The vorticity at which a superconducting disc nucleates in a non-uniform field

The linearized Ginzburg–Landau operator H = (−i∇ − A)² acts on the continuum disc r < 1, with ∂ψ/∂r = 0 at r = 1. The field is B = 6 − 4r², plus a line of 0.5 flux quanta at the centre, where ψ vanishes, so A_φ = 0.5/r + 3r − r³. Which angular factor e^(imφ) has the lowest level E, and what is E?

Bounds, including those on the potential, are rounded outwards (lower ones down, upper ones up). Gaps come from the printed numbers.

The enclosed flux is Φ = 0.5 + 3r² − r⁴ quanta, and sector m has the potential (m − Φ)²/r². Since 0.5 ≤ Φ ≤ 2.5, any m < 0 or m > 3 has a higher potential everywhere than the nearer of those two, and can't be lowest. Put x = r² and write the radial function as r^|m − 0.5| f(x). For f > 0 obeying the boundary conditions, a sector's lowest level lies within the range of Hf/f (Barta). When its numerator and denominator are expanded in x^j(1 − x)^(n − j), with n the larger degree, Hf/f is a weighted mean of the ratios of their coefficients. Numerical solutions suggest separating the sectors at 2.1.

The potential alone exceeds 5.6 for m = 0.

m = 1: Hf = −4x f″ − 6f′ − (3 − 10x + 6x² − x³)f, with f′(1) = −(1/4)f(1).
  f = 20 − 16x + 12x² − 5x³ + x⁴, f′ = −16 + 24x − 15x² + 4x³,
  Hf/f = (36 + 8x − 106x² + 179x³ − 141x⁴ + 52x⁵ − 11x⁶ + x⁷)/(20 − 16x + 12x² − 5x³ + x⁴).
The ratios are 36/20 ≈ 1.800, 260/124 ≈ 2.097, 698/336 ≈ 2.077, 1029/515 ≈ 1.998, 935/481 ≈ 1.944, 519/273 ≈ 1.901, 156/87 ≈ 1.793, 18/12 ≈ 1.500, all below 2.1.

m = 2: Hf = −4x f″ − 10f′ − (9 − 12x + 6x² − x³)f, with f′(1) = −(3/4)f(1).
  f = 20 − 23x + 19x² − 12x³ + 5x⁴ − x⁵, f′ = −23 + 38x − 36x² + 20x³ − 5x⁴,
  Hf/f = (50 − 85x + 81x² + 54x³ − 196x⁴ + 160x⁵ − 54x⁶ + 11x⁷ − x⁸)/(20 − 23x + 19x² − 12x³ + 5x⁴ − x⁵).
The ratios are 50/20 ≈ 2.500, 315/137 ≈ 2.299, 886/418 ≈ 2.120, 1555/739 ≈ 2.104, 1814/825 ≈ 2.199, 1361/594 ≈ 2.291, 620/269 ≈ 2.305, 160/70 ≈ 2.286, 20/8 ≈ 2.500, all above 2.1.

m = 3: Hf = −4x f″ − 14f′ − (15 − 14x + 6x² − x³)f, with f′(1) = −(5/4)f(1).
  f = 15 − 19x + 10x² − 2x³, f′ = −19 + 20x − 6x²,
  Hf/f = (41 + 135x − 374x² + 299x³ − 107x⁴ + 22x⁵ − 2x⁶)/(15 − 19x + 10x² − 2x³).
The ratios are 41/15 ≈ 2.73, 381/71 ≈ 5.37, 916/140 ≈ 6.54, 973/148 ≈ 6.57, 511/89 ≈ 5.74, 130/29 ≈ 4.48, 14/4 ≈ 3.50, all above 2.1.

So the ground state has m = 1. Polynomials fitted to flatten Hf/f about the numerical energies, checked exactly, for it and for m = 2, which lies about 0.393 higher:
degree | E ≥ | E ≤ | m = 2 level ≥ | ≤ | E's gap/splitting | seconds
3 | 1.67 | 2.07 | 1.85 | 2.66 | 1.0 | 0.01
4 | 1.857 | 1.920 | 2.22 | 2.35 | 0.16 | 0.02
6 | 1.88965 | 1.89061 | 2.2820 | 2.2838 | 0.0024 | 0.02
8 | 1.8901285 | 1.8901376 | 2.282913 | 2.282930 | 2.3e-5 | 0.03
11 | 1.8901330599 | 1.8901330643 | 2.2829213508 | 2.2829213587 | 1.1e-8 | 0.05

The candidate sectors' lowest levels are about 6.810 (m = 0), 1.890 (m = 1), 2.283 (m = 2) and 5.127 (m = 3). The commutator bound H ≥ B would claim 2, which is false here: it omits a boundary term.

The lowest sector as B is scaled, with the flux line fixed:
factor | m | lower | upper
0.3 | 1 | 0.9014 | 0.9015
0.55 | 1 | 0.9321 | 0.9322
0.85 | 1 | 1.4464 | 1.4465
1 | 1 | 1.8901 | 1.8902
1.1 | 1 | 2.2515 | 2.2516